6 + 4 unequal charges on the sphere S² with the inverse-cube repulsion 1/r³

10 classical particles lie on the unit sphere in ℝ³: 6 of kind A with charge q = 1 and 4 of kind B with charge q = 10. A pair at chord distance r has the energy qq′ times 1/r³. Enclose the lowest total energy E₀.

Bounds are rounded outwards (lower ones down, upper ones up). Unless stated otherwise, gaps come from the printed bounds.

With t = x·y = 1 − r²/2, two unit charges have f(t) = 1/(2 − 2t)^(3/2). The zonal polynomials of S² are P₁ = t, P₂ = (3t² − 1)/2, P₃ = (5t³ − 3t)/2, P₄ = (35t⁴ − 30t² + 3)/8, … By the addition theorem, Σ_ij z_i z_j P_k(t_ij) ≥ 0 for any weights z.

First take z = q. Then any h = Σ c_k P_k ≤ f with c₁, c₂, … ≥ 0 gives E₀ ≥ [2116c₀ − 406h(1)]/2, as Σq = 46 and Σq² = 406. That is the Delsarte–Yudin problem for M = 1058/203 ≈ 5.212 equal particles. If their low multipoles vanished, a particle's partners would have Σ t^j = M⟨t^j⟩ − 1, with the uniform average ⟨t^j⟩, that is −1, 0.7373, −1, … The best h of degree m touches f at the nodes t of their Gauss or Radau rule, with weights w, and proves 203 Σ w f. The table uses the unrounded t and w.
m | t (w) | f(t) | lower bound
1 | −0.237 (4.21) | 0.2568 | 219.6
2 | −1 (0.71), −0.082 (3.5) | 0.1250, 0.3142 | 241.2

A single h touches f at the same t for all pairs, whatever their charges. Instead give pairs of the kinds a and b their own h_ab = c_ab + Σ G_k[a, b] P_k ≤ f. If the matrices G_k are positive semidefinite, each multipole term T_k = ½ Σ_ij q_i q_j G_k[a_i, a_j] P_k(t_ij) is nonnegative, and E is a constant plus Σ_pairs qq′(f − h_ab) + Σ T_k. A certificate of degree 4, checked in interval arithmetic, is
h_AA = 0.87949 + 1.8871 P₁ + 2.1231 P₂ + 1.5854 P₃ + 0.5949 P₄
h_AB = 0.62385 + 0.931 P₁ + 0.615 P₂ + 0.1967 P₃ + 0.0006 P₄
h_BB = 0.43239 + 0.4612 P₁ + 0.1782 P₂ + 0.0245 P₃ + 0.0001 P₄
The G_k pass an exact positivity test, with determinants 0.0036, 0.00011, 0.00015, 5.9×10⁻⁵. The constant is qq′c_ab for each pair, less ½q² Σ_k G_k[a, a] for each particle:
E₀ ≥ 15 × 0.87949 + 240 × 0.62385 + 600 × 0.43239 − 3 × 6.1905 − 200 × 0.664 = 270.97885.

Semidefinite programs give the best certificates. The middle columns are the dual optimum's nearest shell with at least 0.05 partners, as t (partners), and are uncertified.
degree | A around A | A around B | B around B | lower bound | seconds
1 | 0.129 (5) | −0.068 (6) | −0.311 (3) | 224.7 | 0.07
2 | 0.476 (2.71) | 0.201 (4.99) | −0.223 (2.58) | 257.6 | 0.1
4 | 0.69 (1.41) | 0.314 (4.35) | −0.257 (2.69) | 271.07 | 0.2
5 | 0.69 (1.24) | 0.342 (4.12) | −0.233 (2.45) | 273.65 | 0.2
9 | 0.673 (1.05) | 0.359 (4.06) | −0.232 (2.27) | 274.49 | 0.4
16 | 0.673 (1.04) | 0.359 (4.06) | −0.233 (2.28) | 274.50 | 0.8

The best of 800 numerical descents (point group D2d) has its nearest pairs in these ranges (up to four in a row).
pairs | t (partners) | energy of all such pairs
A around A | 0.7 (1.33), −0.02 (0.67), −0.49 (1.33), −0.7 (1.33) | 10.84
A around B | 0.41 to 0.37 (2), 0.29 (2), −0.41 (1), −0.94 (1) | 119.65
B around B | −0.17 (2), −0.67 (1) | 145.09
So 274.50 ≤ E₀ ≤ 275.58. Relative to the upper bound, the gap is 12% with a single h of degree 2, and with matrices 18% at degree 1, 6.5% at 2, 1.6% at 4, 0.70% at 5, 0.40% at 9 and 0.39% at 16.

From unrounded values, the last gap comes from f − h on AB pairs (43%), T₅ (15%), T₄ (15%), f − h on BB pairs (10%) and other terms, each no larger (17% in all). In the degree-16 certificate, the top eigenvectors of G₁, G₂, …, times the charges, weight a B 4.45, 2.79, 1.15, −0.34, −1.44, −1.54 times as much as an A, against the charge ratio 10.